The saturation field of the Hubbard model on a two-dimensional net with four-rings, 8-rings and three sites per cell

Spin-½ electrons move on an infinite two-dimensional lattice with sites A, B and C in each cell. Each cell's bonds, with the far end's cell offset in brackets, are of three types:
  α: A–B
  β: B–C, B–C(1,1)
  γ: A–B(0,1), B–A(0,1)
Coordination numbers are 3 for A, 5 for B, and 2 for C.

  H = −Σ_bonds t T_ij + Σ_sites (U/2) q_i²,

with T_ij = Σ_σ (c†_iσ c_jσ + h.c.) and q_i = n_i − 1. Here t = 1 and U = 5. There is n = 1 electron per site. A field adds −ω times the total Sᶻ. What is the least ω = ω_c at which the state with all spins up is a ground state?

Bounds are rounded outwards (lower ones down, upper ones up), and Lanczos's values of Δ up. Percentages come from the printed bounds.

A lower bound on ω_c. The polarized state cannot hop, and is an eigenstate of H with energy 0 per site. If one flipped spin changes H by Δ, a dilute gas of them wins for ω < −Δ. Apply −2 S⁻_A + 3 S⁻_B − S⁻_C, summed over the cells R with phase exp(ik·R) at k = (0, 0). Lanczos's recursion from this state has the diagonal elements 0, 5, 18830/3767, ≈5.0211, ≈4.9346 and squared couplings 107/7, 11301/749, ≈11.471, ≈15.671. Numbers marked ≈ are rounded from exact fractions, which the later steps use. Two vectors give Δ = 2.5 − √(6.25 + 107/7) ≤ −2.1406, and further ones −2.6766, −2.8124 and −2.8715.
A larger basis has every configuration, up to translation, that H reaches in a few steps from a flip within one site. With 147 of them, the lowest Δ is about −2.878 at k = (0, 0), −2.201 at (0, π/2), −1.922 at (0, π), −2.146 at (2π/3, −2π/3), −1.933 at (2π/3, 2π/3), −2.758 at (π, 0) and −2.187 at (π, π). At k = (0, 0) the proved bounds are:
steps | configurations | ω_c is at least
1 | 13 | 2.1412
2 | 37 | 2.6846
3 | 77 | 2.8220
4 | 147 | 2.8777
6 | 329 | 2.9011
9 | 719 | 2.9044
The flip can also fall apart. A hole at k = (0, 0) changes H by at most −1.1055, and a distant down electron at k = (0, 0) by at most −1.1055, so ω_c ≥ 2.211, which is no better.

An upper bound. Spread the terms of one cell of H − ωSᶻ over equivalent places in a cluster operator h, or in several (I, II, …). The whole is then a positive sum of symmetric copies of these, so if all spins up is lowest in each, it is an exact ground state. The table has the least ω for which this was proved, with each type of term's total shared equally and with the shares optimized. In equal sharing, each of several clusters counts once for every symmetric copy that it has per cell. Sites are named by position, so B10 is site B of cell (1,0).
row | sites | bonds | equal weights | optimized | excess over 2.9044 | seconds
(a) | A00 B00; A00 B01; B00 C00 | 1α; 1γ; 1β | 5.640 | 5.051 | 74% | <0.1
(b) | A00 B00 C00; A00 B00 A01 | 1α 1β; 1α 1γ | 7.792 | 4.597 | 58% | 0.1
(c) | A00 B00 B01; B00 B11 C11 | 1α 1γ; 2β | 5.247 | 4.381 | 51% | 0.1
(d) | A00 B00 C00 A01 | 1α 1β 1γ | 4.752 | 4.338 | 49% | 0.1
(e) | A00 B00 C00 B01 | 1α 1β 1γ | 4.439 | 4.397 | 51% | <0.1
(f) | A00 B00 C00 A01 B01 | 2α 1β 2γ | 4.858 | 4.042 | 39% | 0.3
(g) | B00 A01 B01 C01 B02 | 1α 1β 2γ | 5.621 | 4.054 | 40% | 0.2
(h) | A00 B00 C00 A01 B01 C01 | 2α 2β 2γ | 4.019 | 4.019 | 38% | 0.2
(i) | A00 A01 B01 C01 A02 C12 | 1α 2β 2γ | 3.949 | 3.949 | 36% | 0.3
(j) | A00 B00 A01 B01 C01 A02 B02 | 3α 1β 4γ | 5.930 | 3.724 | 28% | 2
(k) | A00 A01 B01 C01 A02 B12 C12 | 1α 3β 2γ | 6.215 | 3.747 | 29% | 1

Row (a), with sites numbered from 1 as listed, has bonds α 12 in I, γ 12 in II and β 12 in III. At ω = 5.06, take
  h on I = −T_12 + 0.451 q_1² + 1.265 q_2² − 1.687 Sᶻ_1 − 1.056 Sᶻ_2.
  h on II = −2 T_12 + 2.049 q_1² + 1.383 q_2² − 3.373 Sᶻ_1 − 2.112 Sᶻ_2.
  h on III = −2 T_12 − 0.148 q_1² + 2.5 q_2² − 1.892 Sᶻ_1 − 5.06 Sᶻ_2.
All spins up has −1.3715, −2.7425 and −3.476. With Sᶻ lower by ½, 1, 3/2, … the lowest levels exceed that by about 0.51, 0.002, 1.77, 2.74 on I; 0.98, 0.004, 3.83, 5.49 on II; 0.002, 0.005, 4.32, 6.95 on III. So ω_c ≤ 5.06. The table's 5.051 has a separate certificate, not shown, with less rounded coefficients.

Row (b) has bonds α 12, β 23 in I and α 12, γ 23 in II. At ω = 4.6, take
  h on I = −0.201 T_12 − 2 T_23 − 0.099 q_1² + 0.516 q_2² + 2.5 q_3² − 0.319 Sᶻ_1 − 1.986 Sᶻ_2 − 4.6 Sᶻ_3.
  h on II = −0.799 T_12 − 2 T_23 + 0.04 q_1² + 2.559 q_3² + 1.984 q_2² − 1.223 Sᶻ_1 − 3.058 Sᶻ_3 − 2.614 Sᶻ_2.
All spins up has −3.4525 and −3.4475. The levels exceed that by about 0.0006, 0.001, 0.17, 0.47, 4.73, 6.91 on I; 0.32, 0.002, 0.88, 1.55, 5.36, 6.90 on II. So ω_c ≤ 4.6. The table's 4.597 has a separate certificate.

Row (h) has bonds α 12 45, β 23 56, γ 15 24. At ω = 4.02, take
  h = −(T_12 + T_45)/2 − 2(T_23 + T_56)/2 − 2(T_15 + T_24)/2 + 2.5(q_1² + q_4²)/2 + 2.5(q_2² + q_5²)/2 + 2.5(q_3² + q_6²)/2 − 4.02(Sᶻ_1 + Sᶻ_4)/2 − 4.02(Sᶻ_2 + Sᶻ_5)/2 − 4.02(Sᶻ_3 + Sᶻ_6)/2.
All spins up has −6.03. The levels exceed that by about 0.45, 0.0005, 0.77, 0.59, 2.22, 2.60, 4.23, 4.61, 6.80, 8.04, 10.50, 12.06. So ω_c ≤ 4.02. The table's 4.019 has a separate certificate.

Row (i) has bonds α 23, β 34 36, γ 13 35. At ω = 3.95, take
  h = −T_23 − 2(T_34 + T_36)/2 − 2(T_13 + T_35)/2 + 1.667(q_1² + q_5²)/2 + 0.833 q_2² + 2.5 q_3² + 2.5(q_4² + q_6²)/2 − 2.633(Sᶻ_1 + Sᶻ_5)/2 − 1.317 Sᶻ_2 − 3.95 Sᶻ_3 − 3.95(Sᶻ_4 + Sᶻ_6)/2.
All spins up has −5.925. The levels exceed that by about 0.46, 0.001, 1.11, 1.20, 2.36, 2.43, 3.99, 4.11, 5.97, 5.89, 9.98, 11.85. So ω_c ≤ 3.95. The table's 3.949 has a separate certificate.

Row (j) is best, and equal weights reach only 3.949. Result: 2.9044 ≤ ω_c ≤ 3.724. So no larger complex can lie more than 0.8196 per flip below the best of the trial states. The upper bound comes from row (j), by a separate certificate that is not shown.